One electron in BeH₂⁵⁺, with neighbouring nuclei 0.8 bohr apart

Nuclei of charges 4, 1 and 1 are fixed with the last two 0.8 bohr from the first, at a right angle. In atomic units and in the continuum, an electron has h = −∇²/2 − Σ Zₖ/rₖ. Bound its lowest level E.

Final and intermediate bounds are rounded outwards (lower ones down, upper ones up), with their coefficients rounded in the safe direction and distances between nuclei down. Gaps come from the printed bounds.

1. The united atom. With kinetic shares 2/3, 1/6, 1/6, h is an average of atoms of charge 6, so E ≥ −6²/2 = −18.

2. One function on each nucleus. With K = (κ² − ∇²)/2, each 1/rₖ is K/κ on e^(−κrₖ) and at most K/(2κ) on its K-orthogonal complement (Coulomb Sturmians). In K's inner product their normalized overlap is S = (1 + κd)e^(−κd) at distance d. So h's nth level is at least −κ²/2 if Σ Zₖ + λₙ ≤ 2κ, where λₙ is the nth largest eigenvalue of SₖₗZₗ.
At κ = 5.02, S is at most 0.0905 (d = 0.8) and 0.0229 (d = 0.8√2), and λ₁ is at most the largest row sum with the weights 1, 0.12, 0.12:
nucleus 1: 4 + 0.24·0.0905 ≤ 4.022
nuclei 2 and 3: 1 + (4·0.0905 + 0.12·0.0229)/0.12 ≤ 4.040
As 6 + 4.040 ≤ 2·5.02, E ≥ −5.02²/2 ≥ −12.61.

3. A ball around each nucleus. For any vector field F, −∇² ≥ div F − F². Take F outward, of size Z(1 − x²) with x = r/a, in disjoint balls of radius a, and zero outside. In a ball that leaves the potential −W, with W ≤ Z²(1 − x²)²/2 + 2Zx/a + Σ Zₖ/(dₖ − ax), summed over the other nuclei at distances dₖ. That sum is convex, so it lies below its chord. The resulting quartic is convex for x ≥ 0.6, and below that x² − x⁴/2 ≥ 0.82x². Outside the balls the attraction is harmonic, so it peaks on a surface, where it's below W. Hence E ≥ −max W.
Nucleus 1, a = 0.52: the chord runs from 2/0.8 = 2.5 to 2/0.28 ≤ 7.143, so
W ≤ 10.5 + 20.03x − 16x² + 8x⁴ ≤ max(10.5 + 0.6·20.03 − 0.36·13.12, 22.53) = 22.53.
Nuclei 2 and 3, a = 0.28: the chord runs from 4/0.8 + 1/1.131 ≤ 5.885 to 4/0.52 + 1/0.851 ≤ 8.868, so
W ≤ 6.385 + 10.13x − x² + x⁴/2 ≤ max(6.385 + 0.6·10.13 − 0.36·0.82, 16.015) ≤ 16.02.
So E ≥ −22.53.

4. A trial state. Put e^(−s) at nucleus 1, with s = 4r. Its kinetic energy is (1/2)·4², and its potential is 4·v(s), with v = 1/s − (1/s + 1)e^(−2s).
Charge 4 at the centre: v = 1.
Charge 2 at distance 0.8: s = 3.2 and v ≥ 0.31031.
So E ≤ (1/2)·4² − 4·(4 + 2·0.31031) ≤ −10.48.

Result: −12.61 ≤ E ≤ −10.48. Relative to the trial state's total binding, 10.48, the gaps are 71.8% (united atom), 20.3% (Sturmians) and 115% (balls). The nuclei repel by 8/0.8 + 1/(0.8√2) ≥ 10.88, so the total is at least −1.73, above the −8 of separated nuclei.

Second case. Nuclei of charges 4, 1 and 1 are fixed with the last two 1.65 bohr from the first, at a right angle.

1. The united atom. As in the last case.

2. A ball around each nucleus.
Nucleus 1, a = 1.0725: the chord runs from 2/1.65 ≤ 1.213 to 2/0.5775 ≤ 3.464, so
W ≤ 9.213 + 9.711x − 16x² + 8x⁴ ≤ max(9.213 + 9.711²/(4·13.12), 10.924) ≤ 11.010.
Nuclei 2 and 3, a = 0.5775: the chord runs from 4/1.65 + 1/2.333 ≤ 2.853 to 4/1.0725 + 1/1.7555 ≤ 4.300, so
W ≤ 3.353 + 4.911x − x² + x⁴/2 ≤ max(3.353 + 0.6·4.911 − 0.36·0.82, 7.764) = 7.764.
So E ≥ −11.01.

3. A trial state. Put e^(−s) at nucleus 1, with s = 4r. Its kinetic energy is (1/2)·4², and its potential is 4·v(s), with v = 1/s − (1/s + 1)e^(−2s).
Charge 4 at the centre: v = 1.
Charge 2 at distance 1.65: s = 6.6 and v ≥ 0.15151.
So E ≤ (1/2)·4² − 4·(4 + 2·0.15151) ≤ −9.212.

Result: −11.01 ≤ E ≤ −9.212. Relative to the trial state's total binding, 9.212, the gaps are 95.4% (united atom) and 19.5% (balls). The nuclei repel by 8/1.65 + 1/(1.65√2) ≥ 5.277, so the total is at least −5.733, above the −8 of separated nuclei.

Third case. Nuclei of charges 4, 1 and 1 are fixed with the last two 3 bohr from the first, at a right angle.

1. The united atom. As in the last case.

2. A ball around each nucleus.
Nucleus 1, a = 1.95: the chord runs from 2/3 ≤ 0.6667 to 2/1.05 ≤ 1.905, so
W ≤ 8.6667 + 5.341x − 16x² + 8x⁴ ≤ max(8.6667 + 5.341²/(4·13.12), 6.0077) ≤ 9.211.
Nuclei 2 and 3, a = 1.05: the chord runs from 4/3 + 1/4.242 ≤ 1.570 to 4/1.95 + 1/3.192 ≤ 2.365, so
W ≤ 2.07 + 2.700x − x² + x⁴/2 ≤ max(2.07 + 0.6·2.700 − 0.36·0.82, 4.27) = 4.27.
So E ≥ −9.211.

3. A trial state. Put e^(−s) at nucleus 1, with s = 4r. Its kinetic energy is (1/2)·4², and its potential is 4·v(s), with v = 1/s − (1/s + 1)e^(−2s).
Charge 4 at the centre: v = 1.
Charge 2 at distance 3: s = 12 and v ≥ 0.083333.
So E ≤ (1/2)·4² − 4·(4 + 2·0.083333) ≤ −8.666.

Result: −9.211 ≤ E ≤ −8.666. Relative to the trial state's total binding, 8.666, the gaps are 108% (united atom) and 6.3% (balls). The nuclei repel by 8/3 + 1/(3√2) ≥ 2.902, so the total is at least −6.309, above the −8 of separated nuclei.